One qubit and one mode with rotating-wave coupling

With Pauli matrices X, Y, Z and an untruncated oscillator a, in units of a's quantum,
H = 0.5Z + a†a + [(1.5X − 1.5iY)a† + h.c.].
Bound the ground energy E from below, by sums of squares and by constraints on the ground state's moments.

Bounds are rounded outwards (lower ones down, upper ones up). Gaps and percentages come from the printed numbers.

H is real and commutes with Z(−1)^(a†a). A Ritz state with up to 2 quanta gives E ≤ −2.74264, which is S ≈ 2.24 below the uncoupled level at −0.500. Dropping the square A†A with A = 1.5X − 1.5iY + a leaves −4.5 − 4Z, so E ≥ −8.5000, a gap of 2.6 S.

Any other squares A†A may be dropped too, if what remains acts on the qubit alone. Letting A combine a, a† and qubit operators of the same symmetry gives −4.8927, closing 63% of that gap. Further terms in A, the best pair first:
Za and Za†: −2.7501, 99.9% closed.

Rounded, such a certificate is H = R + Σ Qᵢⱼvᵢ†vⱼ, with Q positive semidefinite and given by its lower triangle:
v = (X, iY, a, a†, Za, Za†),
Q = [1.18; −0.01, 1.18; 0.38, −0.38, 0.25; 0.37, 0.37, 0, 0.25; −0.38, 0.38, −0.24, 0, 0.25; 0.37, 0.37, 0, 0.24, 0, 0.25].
Expanding reproduces H's terms with oscillators, here up to adjoints:
Xa: 0.38 + 0.37 + 0.38 + 0.37 = 1.5
iYa: 0.38 + 0.37 + 0.38 + 0.37 = 1.5
a†a: 0.25 + 0.25 + 0.25 + 0.25 = 1
Za†a: −2·0.24 + 2·0.24 = 0
What remains is R = −2.86, so E ≥ −2.86. This short version closes 98% of the first gap.

Allowing every A that is linear in the oscillator is the same as minimizing ⟨H⟩ over moments of degree 2 with all ⟨A†A⟩ ≥ 0, and gives −2.7501. An eigenstate also has ⟨[H, O]⟩ = 0.
A ground state has ⟨O†[H, O]⟩ ≥ 0 as well, since O cannot lower its energy. One case limits the fourth moment:
O = a²: ⟨3Xa†²a − 3iYa†²a + 2a†²a²⟩ ≤ 0.

With O running over the products whose commutator fits the degree, and ⟨Oᵢ†[H, Oⱼ]⟩ a positive matrix, these constraints leave the bound at −2.7501, a gap of 0.0033 S, both at degree 2 (7 moments, 20 ms) and at degree 4 (17 moments, 20 ms). The solver's residuals are bounded with the ground state's ‖aᵏψ‖ ≤ 3ᵏ, which follows from taking those powers for O. Maximizing ⟨H⟩ under all the constraints gives E ≤ −2.48 with no trial state.

With ⟨H⟩ held below the Ritz bound, the squares and commutators of degree 4, with the limits on fourth moments, enclose these moments of the equal mixture of ground states:
moment | optimum with squares of degree 2 (uncertified) | proved
⟨Z⟩ | within 1e-4 of 0 | [−0.004, 0.004]
⟨Xa⟩ | −0.750 | [−0.89, −0.60]
⟨iYa⟩ | −0.750 | [−0.89, −0.60]
⟨a²⟩ | within 1e-4 of 0 | [−0.40, 0.40]
⟨a†a⟩ | 1.750 | [1.49, 2.02]